Ground-state bootstrap of three planar rotors with nematic coupling

The angles φⱼ have period 2π, and nⱼ = −i ∂/∂φⱼ has no cut-off. H = n₁² + n₂² + n₃² + V, with
  V = 2 cos 2φ₁ + 2 cos 2φ₂ + 2 cos 2φ₃ − 6 cos(2φ₁ − 2φ₃) − 6 cos(2φ₁ − 2φ₂).
Bound the ground energy E₀ on both sides.

Bounds are rounded outwards (lower ones down, upper ones up). Gaps and growth factors come from the printed numbers.

The ground state is invariant under φ₃ → φ₃ + π, φ₂ → φ₂ + π, φ₁ → φ₁ + π, (φ₁, φ₂, φ₃) → (−φ₁, −φ₂, −φ₃) and (φ₂, φ₃) → (φ₃, φ₂). For an angle θ, write i[H, θ] = 2κm with [θ, m] = i, and V′ = i[m, V]. The stationarity of m sin tθ is the recursion 2κt⟨m cos tθ m⟩ = ⟨V′ sin tθ⟩ − ½κt³⟨cos tθ⟩. For instance, at t = 1:
  θ = 2φ₁: κ = 4, m = 0.5n₁, V′ = −2 sin 2φ₁ + 6 sin(2φ₁ − 2φ₃) + 6 sin(2φ₁ − 2φ₂)
    ⟨m cos θ m⟩ = −0.125 − 0.25⟨cos 2φ₁⟩ + 0.375⟨cos 2φ₂⟩ + 0.375⟨cos 2φ₃⟩ + 0.125⟨cos 4φ₁⟩ − 0.375⟨cos(4φ₁ − 2φ₃)⟩ − 0.375⟨cos(4φ₁ − 2φ₂)⟩
  θ = 2φ₁ − 2φ₃: κ = 8, m = 0.25n₁ − 0.25n₃, V′ = −sin 2φ₁ + sin 2φ₃ + 6 sin(2φ₁ − 2φ₃) + 3 sin(2φ₁ − 2φ₂)
    ⟨m cos θ m⟩ = (6 − ⟨cos 2φ₁⟩ − ⟨cos 2φ₃⟩ − 8⟨cos(2φ₁ − 2φ₃)⟩ + 3⟨cos(2φ₂ − 2φ₃)⟩ + ⟨cos(4φ₁ − 2φ₃)⟩ + ⟨cos(2φ₁ − 4φ₃)⟩ − 6⟨cos(4φ₁ − 4φ₃)⟩ − 3⟨cos(4φ₁ − 2φ₂ − 2φ₃)⟩)/32
  θ = 2φ₂: κ = 4, m = 0.5n₂, V′ = −2 sin 2φ₂ − 6 sin(2φ₁ − 2φ₂)
    ⟨m cos θ m⟩ = −0.125 + 0.375⟨cos 2φ₁⟩ − 0.25⟨cos 2φ₂⟩ + 0.125⟨cos 4φ₂⟩ − 0.375⟨cos(2φ₁ − 4φ₂)⟩

For a real periodic F, H is the local energy ε = (H exp F)/exp F plus a positive form in the operators ∂ⱼ − ∂ⱼF. Take
  F = −0.39 cos 2φ₁ − 0.38 cos 2φ₂ − 0.38 cos 2φ₃ + 0.34 cos(2φ₁ − 2φ₃) + 0.34 cos(2φ₁ − 2φ₂)
  ∂₁F = 0.78 sin 2φ₁ − 0.68 sin(2φ₁ − 2φ₃) − 0.68 sin(2φ₁ − 2φ₂)
  ∂₂F = 0.76 sin 2φ₂ + 0.68 sin(2φ₁ − 2φ₂)
  ∂₃F = 0.76 sin 2φ₃ + 0.68 sin(2φ₁ − 2φ₃)
  ε = −1.8066 + 1.4736 cos 2φ₁ + 1.0104 cos 2φ₂ + 1.0104 cos 2φ₃ + 0.3042 cos 4φ₁ − 3.28 cos(2φ₁ − 2φ₃) − 3.28 cos(2φ₁ − 2φ₂) + 0.2888 cos 4φ₂ − 0.4624 cos(2φ₂ − 2φ₃) + 0.2888 cos 4φ₃ − 0.5304 cos(4φ₁ − 2φ₃) − 0.5304 cos(4φ₁ − 2φ₂) − 0.5168 cos(2φ₁ − 4φ₃) − 0.5168 cos(2φ₁ − 4φ₂) + 0.4624 cos(4φ₁ − 4φ₃) + 0.4624 cos(4φ₁ − 2φ₂ − 2φ₃) + 0.4624 cos(4φ₁ − 4φ₂)
A sum of squares proves ε ≥ −8.9, so E₀ ≥ −8.9.

At level L, an operator O combines products of up to L of V's exponentials, and of up to L − 1 with one nⱼ. Every state has ⟨O†O⟩ ≥ 0, and the ground state is stationary and has ⟨O†[H, O]⟩ ≥ 0 too. The least and greatest ⟨H⟩ that they allow bound E₀, by exactly checked semidefinite duals. The gap is from the lower bound to the best trial energy, relative to the energy gained from V, −E₀ ≈ 6.91.

L | operators | lower, from ⟨O†O⟩ alone | lower | upper | gap | seconds
1 | 14 | −8.37 | −7.97 | none | 0.15 | 0.2
2 | 78 | −7.07 | −6.940 | −3.18 | 0.0038 | 5

Trial states give E₀ ≤ −6.18 (a product state) and E₀ ≤ −6.914 (all |nⱼ| ≤ 13). With constraints left out at level 2:

restriction | lower | distance from the best trial energy grows by
no exponential multiplies an nⱼ | −7.23 | ×12
only multiples of one term's angle | −6.971 | ×2.2
no product of two exponentials | −7.10 | ×7.2
no new operator uses 2φ₁ − 2φ₃ or 2φ₁ − 2φ₂ | −7.12 | ×7.9
no new operator uses 2φ₂ or 2φ₃ | −7.04 | ×4.8

The constraints bound other means too. The last two columns are uncertified.

mean of | certified at level 2, with ⟨H⟩ ≤ the trial energy | an optimum of ⟨O†O⟩ ≥ 0 at level 1 | product state
cos(2φ₁ − 2φ₂) | [0.619, 0.642] | 0.66 | 0.56
cos 2φ₁ | [−0.722, −0.695] | −0.70 | −0.78
cos 2φ₂ | [−0.680, −0.649] | −0.66 | −0.72
n₁² | [1.83, 1.99] | 1.45 | 2.01
n₁n₂ | [−0.577, −0.521] | −0.44 | 0 within 10⁻⁴
n₃² | [1.33, 1.49] | 1.04 | 1.47

Second-order perturbation theory gives −6.000, which is provably too high. The harmonic approximation min V + ½Σω, with min V ≈ −18 and ω ≈ 4, 8, 12.65, gives −5.675, which is provably too high.